Ring puckering of 2,5-dihydrothiophene

Let x measure the puckering of the five-membered ring in 2,5-dihydrothiophene (SMILES C1=CCSC1), as mass-weighted distance from planarity along a relaxed path, in units of 1.4 √u Å. In cm⁻¹, on the whole line,

H = −8.6 d²/dx² + V, V = 158.2x² + 78.6x⁴.

V was fitted to MP2/def2-TZVP energies for |x| ≤ 1.3 (rms error 0.8 cm⁻¹); the rounded numbers define H. Bound the lowest even and odd levels, E₀ and E₁, and their difference δ. All claims are about this model, not about experiment.

Bounds, including derived ones and any figure marked "at most", are rounded outwards (lower ones down, upper ones up). Widths, ratios and the percentage come from the printed numbers.

V has a single minimum, at x = 0, with harmonic quantum 73.77. A tangent to V as a function of x² is an oscillator that lies under it:

V ≈ −0.786 + 173.92x² + 78.6(x² − 0.1)².

Dropping the last term gives E₀ ≥ 37.88, from −0.786 + √(8.6·173.92). That falls short of the best upper bound below by 4.4% of the zero-point energy, 39.63. The tangent at x² = 0.3 gives E₁ ≥ 119.00, from −7.074 + 3√(8.6·205.36).

Bazley and Fox keep part of what was dropped: R² ≥ RPR for any projector P. For that take

V = −452.736 + 535.48x² + 78.6(x² − 2.4)².

Its oscillator has states |n⟩ at −452.736 + 67.8611(2n + 1), and R = x² − 2.4 has ⟨n|R|n⟩ = 0.06336(2n + 1) − 2.4 and ⟨n + 2|R|n⟩ = 0.06336√((n + 1)(n + 2)). The rest of V is 78.6R². With P on the first N states of a given parity, only finitely many levels move. For N = 1, R|0⟩ = −2.337|0⟩ + 0.08961|2⟩, so the even block is

[44.27, −16.46; −16.46, −112.80],

with lowest eigenvalue at least −114.6; the first unmoved even level is 158.0. The smaller of the two bounds E₀, and is still below the tangent bound. Upper ends in the table are Ritz values in the same N + 1 states.

N | E₀ | E₁ | δ | width/final δ | time
1 | [−115, 40] | [17, 125] | [−23, 240] | 3.1 | 8 ms
2 | [39.599, 39.630] | [123.444, 123.468] | [83.814, 83.869] | 0.00066 | 7 ms
3 | [39.6229, 39.6264] | [123.444, 123.462] | [83.817, 83.840] | 0.00027 | 9 ms
4 | [39.62615, 39.62630] | [123.46134, 123.46179] | [83.83504, 83.83564] | 7.2×10⁻⁶ | 8 ms
5 | [39.62629028, 39.62629043] | [123.4617692, 123.4617732] | [83.835478, 83.835483] | 6.0×10⁻⁸ | 9 ms

The two brackets separate at N = 2. At N = 2 the lower bound on E₀ is off by at most 0.028 and the upper one by at most 0.0038. The last row also gives E₂ in [215.46189, 215.46259] and E₃ in [314.05935, 314.05997]. So the fundamental of 2,5-dihydrothiophene is 1.136 times the harmonic one, and the next spacing, in [92.00011, 92.00083], is provably larger than δ.

With the same V and other masses, and R chosen afresh for each:

change | kinetic coefficient | N | E₀ | δ | lower end/83.835478
D for H throughout | 6.28 | 5 | [33.5591, 33.5592] | [70.589, 70.590] | 0.842
T for H throughout | 5.02 | 5 | [29.8310, 29.8311] | [62.505, 62.506] | 0.746

Gaps and ratios use the printed bounds unless stated. Intermediate decimals and uncertified values are each rounded from full precision. The final bounds are the row N = 5, and the worked block is the row N = 1.